Free energy of the Ising antiferromagnet in a field on the medial trellis lattice with two types of bond

The infinite medial trellis lattice has sites A to E in each cell (x,y). With a bare letter meaning cell 0, the bonds of type 1 are the translates of A–B, A–B(1,0), B–C, B–C(−1,0), D–E and D–E(−1,0); those of type 2 are the translates of A–D(1,−1), A–E(0,−1), C–D and C–E. Each site has a spin + or −, and δᵢⱼ is 1 for equal spins and 0 otherwise, while uᵢ is 1 for + and 0 for −. The Boltzmann weight has a factor (2/3)^δᵢⱼ for each bond of type 1, (1/3)^δᵢⱼ for each bond of type 2 and 4^uᵢ for each site. Up to a shift of the energy's zero, that is H = −ΣJσᵢσⱼ − hΣσᵢ with βJ₁ = −0.203, βJ₂ = −0.549 and βh = 0.693. Z sums these weights on a box of N sites with free boundaries. Bound p = lim (ln Z)/N, which is −βf per site.

Bounds are rounded outwards (lower ones down, upper ones up). Gaps and percentages come from the printed numbers.

Give the states +, − independent probabilities (5/14, 9/14) on A and C; (7/8, 1/8) on B; (9/11, 2/11) on D and E. By Gibbs–Bogoliubov, p is at least any state's entropy plus its mean log weight, here 0.52571 + 0.59528 ln(2/3) + (18/55) ln(1/3) + 0.64513 ln 4, so p ≥ 0.8191.

Order the sites by y, then x, then letter, and write the weight as a product of one factor W per site, which depends on that site and on a few earlier ones, its shield. Summing over the last site turns its W into a number R(shield), and so on backwards, so each site multiplies Z by between min R and max R. Moving a positive factor from some sites in one W to their translates in another leaves p unchanged, and can make R more even. Each site is numbered 0, and its shield 1, 2, … is the first k of its list, but always includes those before the semicolon, with which it interacts.
A: D(1,−1), E(0,−1); A(−1,0), C(−1,0), D(2,−1), E(1,−1), E(−1,0), D(3,−1), E(2,−1)
B: A, C(−1,0), A(−1,0); E(−1,0), D(2,−1), E(1,−1), D(−1,0), E(−2,0), D(3,−1)
C: B; E(−1,0), A, D(2,−1), E(1,−1), D(−1,0), E(−2,0), D(3,−1), E(2,−1)
D: C, E(−1,0); D(−1,0), E(−2,0), A, D(2,−1), E(1,−1), D(3,−1), E(2,−1)
E: D, C; E(−1,0), A, D(2,−1), E(1,−1), D(3,−1), E(2,−1), D(−1,0)

With nothing moved, only the sites that interact with site 0 matter.
A: W = (1/3)^(δ₀₁ + δ₀₂) · 4^u₀, so R(++) = 4/9 + 1 = 13/9, R(+−) = R(−+) = 4/3 + 1/3 = 5/3, R(−−) = 4 + 1/9 = 37/9.
B: W = (2/3)^(δ₀₁ + δ₀₂ + δ₀₃) · 4^u₀, so R(+++) = 32/27 + 1 = 59/27, R(++−) = R(+−+) = R(−++) = 16/9 + 2/3 = 22/9, R(+−−) = R(−+−) = R(−−+) = 8/3 + 4/9 = 28/9, R(−−−) = 4 + 8/27 = 116/27.
C: W = (2/3)^δ₀₁ · 4^u₀, so R(+) = 8/3 + 1 = 11/3, R(−) = 4 + 2/3 = 14/3.
D: W = (2/3)^δ₀₂ · (1/3)^δ₀₁ · 4^u₀, so R(++) = 8/9 + 1 = 17/9, R(+−) = 4/3 + 2/3 = 2, R(−+) = 8/3 + 1/3 = 3, R(−−) = 4 + 2/9 = 38/9.
E: W = (2/3)^δ₀₁ · (1/3)^δ₀₂ · 4^u₀, so R(++) = 8/9 + 1 = 17/9, R(+−) = 8/3 + 1/3 = 3, R(−+) = 4/3 + 2/3 = 2, R(−−) = 4 + 2/9 = 38/9.
Hence 13/9 × 59/27 × 11/3 × 17/9 × 17/9 ≤ e^(5p) ≤ 37/9 × 116/27 × 14/3 × 38/9 × 38/9, and 0.744 ≤ p ≤ 1.459.

At k = 1, move factors from 1,2 of A to 0,2 of D; 1,2 of E to 0,1 of D; 1 of A to 0 of D; 2 of A to 0 of E; 1 of B to 0 of A; 3 of B to 0 of A; 2 of B to 0 of C; 1 of D to 0 of C and 2 of E to 0 of C.
A: W = (1/3)^(δ₀₁ + δ₀₂) · 4^u₀ · (7/11)^δ₁₂ · (13/9)^(u₁ + u₂) · (4/5)^(2u₀), so R(++) = 0.3777 + 1.3277 ≈ 1.705, R(+−) = R(−+) = 1.233 + 0.481 = 1.714, R(−−) = 1.629 + 0.071 = 1.700.
B: W = (2/3)^(δ₀₁ + δ₀₂ + δ₀₃) · 4^u₀ · (5/4)^(u₁ + u₂ + u₃), so R(+++) = 2.315 + 1.953 = 4.268, R(++−) = R(+−+) = R(−++) = 2.77778 + 1.04167 ≈ 3.819, R(+−−) = R(−+−) = R(−−+) = 3.333 + 0.556 = 3.889, R(−−−) = 4.000 + 0.296 = 4.296.
C: W = (2/3)^δ₀₁ · 4^u₀ · (4/5)^u₀ · (11/17)^u₀ · (5/8)^u₀, so R(+) = 44/51 + 1 = 95/51, R(−) = 22/17 + 2/3 = 100/51.
D: W = (2/3)^δ₀₂ · (1/3)^δ₀₁ · 4^u₀ · (11/7)^δ₀₂ · (13/11)^δ₀₁ · (9/13)^u₀ · (17/11)^u₁, so R(++) = 1.7662 + 1.5455 ≈ 3.312, R(+−) = 1.686 + 1.619 = 3.305, R(−+) = 2.901 + 0.394 = 3.295, R(−−) = 2.769 + 0.413 = 3.182.
E: W = (2/3)^δ₀₁ · (1/3)^δ₀₂ · 4^u₀ · (11/13)^δ₁₂ · (9/13)^u₀ · (8/5)^u₂, so R(++) = 0.833 + 1.354 = 2.187, R(+−) = 1.846 + 0.333 = 2.179, R(−+) = 1.477 + 1.067 = 2.544, R(−−) = 2.343 + 0.188 = 2.531.
Hence, rounding outwards, 1.699 × 3.819 × 95/51 × 3.181 × 2.179 ≤ e^(5p) ≤ 1.715 × 4.297 × 100/51 × 3.312 × 2.544, and 0.885 ≤ p ≤ 0.961.

Next, arbitrary moved factors are optimized for each side separately, the lower one by a local search. The upper bound is then the Markov entropy decomposition, which replaces the entropy per site by that of a site given its shield. Gaps are relative to Δ = p − 0.7036, the gain over uniformly random states, which is 0.209 at the midpoint of the best bounds.
k | shield states | p ≥ | p ≤ | gap/Δ | time
1 | 22 | 0.905 | 0.930 | 12% | 0.1 s
2 | 24 | 0.906 | 0.930 | 11% | 0.1 s
3 | 40 | 0.906 | 0.920 | 6.7% | 0.1 s
4 | 80 | 0.9093 | 0.9168 | 3.6% | 0.1 s
5 | 160 | 0.9105 | 0.9155 | 2.4% | 0.2 s
6 | 320 | 0.9125 | 0.9137 | 0.57% | 0.3 s
7 | 640 | 0.91282 | 0.91332 | 0.24% | 0.7 s
8 | 1,280 | 0.91287 | 0.91326 | 0.19% | 3 s
9 | 2,560 | 0.91295 | 0.91320 | 0.12% | 21 s

The Bethe approximation, 0.9277, lies 6.9% of Δ above the best upper bound. At k = 6, the upper bound is 1.459 with nothing moved, 1.0122 with one-site factors, 0.9156 with pairs and 0.9137 with triples, as with all factors.

The local distribution that attains the k = 9 upper bound has, uncertified, ⟨δᵢⱼ⟩ = 0.480 on type 1, ⟨δᵢⱼ⟩ = 0.323 on type 2 and ⟨uᵢ⟩ = 0.627, against 0.496, 0.409 and 0.645 in the product state. With the weight 4^(uᵢ) changed to w^(uᵢ), w = 80/21 gives p ≤ 0.88270 and w = 21/5 gives p ≤ 0.94390. As p is convex in ln w, with slope ⟨uᵢ⟩, chords to p ≥ 0.91295 prove 0.620 ≤ ⟨uᵢ⟩ ≤ 0.635, averaged over sites.